Weighted clusters for the SU(3) Heisenberg model on the bond-decorated dice lattice, J = (1, 1)

SU(3) spins, each with three colours, sit on the infinite dice lattice with an extra site on every bond. Its 2D cell has nine sites (A, B1, B2, C1 to C6), and C1(1,0) is C1 shifted by (1,0) cells. Each cell's twelve bonds form two symmetry classes:
class 1, J₁ = 1: B1–C1, B1–C2, B1–C3, B2–C4, B2–C5, B2–C6 (making three-arm stars)
class 2, J₂ = 1: A–C1(1,0), A–C2, A–C3(0,1), A–C4, A–C5(1,−1), A–C6(1,0) (making six-arm stars)
H = Σ J Pᵢⱼ counts each bond once. Pᵢⱼ swaps two sites' colours. Bound the ground-state energy per site, e.

Bounds are rounded outwards (lower ones down, upper ones up). Gaps and percentages come from the printed numbers.

Let p₁, p₂ be the means of ⟨P⟩ over each class. Then e = (2/3)p₁ + (2/3)p₂. The contents of Young diagrams with at most three rows show 3p₁ ≥ −2 on a three-arm star (B1, C1, C2, C3) and 6p₂ ≥ −2 on a six-arm star (A, C2, C4, C1(1,0), C3(0,1), C6(1,0), C5(1,−1)). Multiplying by 2/9 and 1/9 and summing gives e ≥ −0.6667.

Any state bounds e from above. These repeat a unit along the given cell vectors, perhaps with commuting or disjoint gates on top, so that interval arithmetic can evaluate them on the infinite lattice.
optimized unit | repeated by | e ≤
nine unentangled spins | (1,0) (0,1) | 10⁻⁶
three 9-site clusters | (1,1) (1,−2) | −0.4950
three 9-site clusters joined by eight 3-site gates | (1,1) (1,−2) | −0.5496

For Anderson's cluster bound, spread one cell's total couplings, 6 for p₁ and 6 for p₂, over the matching terms in a cluster, to make an operator W. Averaged over its symmetry copies, ⟨W⟩ = 9e in the ground state, so e ≥ λ/9 for its lowest eigenvalue λ. The weights can be tuned, and other terms added with weights that cancel over equivalent places, since neither changes that average. These are five of 33 clusters tried with tuned weights, each the best trade-off of bound and simplicity in its size range, except III, picked as a weaker contrast:
I, B1 with its three neighbours and one further site: B1, C1, A(−1,0), C2, C3
II, B1 with its three neighbours and three further sites: B1, C1, A(−1,0), C2, C3, C6, C5(0,−1)
III, C1 with its two neighbours and four further sites: C1, A(−1,0), B1, C2(−1,0), C3(−1,1), B1(−1,0), B1(−1,1)
IV, C1 with its two neighbours and six further sites: C1, A(−1,0), B1, C6, C5(0,−1), C2(−1,0), C3(−1,1), C2, C3
V, C1 with its two neighbours and eight further sites: C1, A(−1,0), B1, C4(−1,0), B2(−1,0), C6, C5(0,−1), C2(−1,0), C3(−1,1), C2, C3

The table has certified lower bounds on e, with the number of free weights in brackets. The gap is from a row's best bound to the best trial state's energy, relative to 0.9940, that state's depth below the infinite-temperature energy 4/9.
cluster | sites | bonds by class | equal weights | tuned weights | added pair terms | added three-site terms | gap | seconds
I | 5 | 3+1 | −1.0766 | −1.0180 (1) | −1.0034 (2) | −1.0027 (3) | 46% | 0.2
II | 7 | 3+3 | −0.8805 | −0.8475 (2) | −0.8473 (3) | −0.8472 (4) | 30% | 0.4
III | 7 | 3+3 | −0.9553 | none free | none free | none free | 41% | 0.1
IV | 9 | 3+5 | −0.7062 | −0.6987 (3) | −0.6978 (7) | −0.6968 (14) | 15% | 1
V | 11 | 4+6 | −0.7111 | −0.6559 (5) | −0.6546 (16) | not run | 11% | 17
On V, tuned weights close 34% of the gap from −0.7111 and added pair terms 0.80%.

Number the sites of V from 1 to 11. Each row's terms share its weight evenly.
for | terms | equal weight | mean in a ground state of that W | tuned weight
p₁ | 1–3 | 1.5 | −0.287 | 2.07
p₁ | 3–10, 3–11 | 3 | −0.852 | 3.93
p₁ | 4–5 | 1.5 | −0.977 | 0
p₂ | 1–2 | 1 | −0.177 | 1.11
p₂ | 2–4 | 1 | −0.120 | 0.98
p₂ | 2–6, 2–7 | 2 | −0.413 | 1.95
p₂ | 2–8, 2–9 | 2 | −0.413 | 1.96
Equal weights let p₁ be −0.977 on 4–5 but −0.287 on the equivalent 1–3. Tuning gives these two terms the weights 0 and 2.1, and both means become −0.659 in a mixture of the tuned W's lowest states. For the Young diagrams [5,3,3], [5,4,2], [6,3,2], [7,2,2], [4,4,3], W's lowest levels are −5.9038, −5.9038, −5.9038, −5.9032, −5.9030, and no other sector goes below the least of them. With these rounded weights, interval Cholesky factorization proves W ≥ −5.9038, so e ≥ −0.6560. The table's −0.6559 comes from a separate certificate, with the weights tuned to seven decimals.

That optimum still tells apart operators that the lattice makes equivalent. Added terms equalize the set below, the best of up to four tried, using one of the eleven further free weights.
added terms | mean beforehand | weight
P on 1–10, 1–11 | −0.032 | −0.051
P on 10–11 | 0.113 | 0.051
The seven earlier weights are now 2.236, 3.764, 0, 1.137, 0.973, 1.945, 1.945. With this rounding, W ≥ −5.8991, so e ≥ −0.6555, a gain of 0.0005. The table's −0.6546 comes from a separate certificate, with all 16 free weights tuned to seven decimals.

The best lower bound is the table's entry for V with added pair terms, whose certificate isn't printed. So −0.6546 ≤ e ≤ −0.5496, which is 0.5496 to 0.6546 below the unentangled state's 0. Diagonalizing 9 sites with periods (1,0) (0,1) gives an uncertified −0.6026.
uncertified mean | optimum of cluster V | best trial state | difference × coefficient in e
p₁ | −0.6566 | −0.5890 | 0.0451
p₂ | −0.3252 | −0.2355 | 0.0598
The last column adds up to 0.1049, which differs from cluster V's gap of 0.1050 owing to rounding.

Retuning cluster IV, without added terms, at other values of J₂ gives these bounds, beside its uncertified means:
J₂ | e ≥ | p₁ | p₂
0.25 | −0.5058 | −0.66 | −0.38
0.5 | −0.5693 | −0.66 | −0.38
0.75 | −0.6337 | −0.66 | −0.39
1.25 | −0.7640 | −0.65 | −0.39
1.5 | −0.8296 | −0.65 | −0.39
2 | −0.9613 | −0.65 | −0.40
Used as a trial state at another J₂, the original ground state has energy e + ((2/3)p₂)(J₂ − 1), which can't be below that row's bound. Since e ≤ −0.5496, J₂ = 2 gives p₂ ≥ (−0.9613 + 0.5496)/(2/3) ≥ −0.618 and J₂ = 0.25 gives p₂ ≤ (−0.5058 + 0.5496)/(−0.5) ≤ −0.087.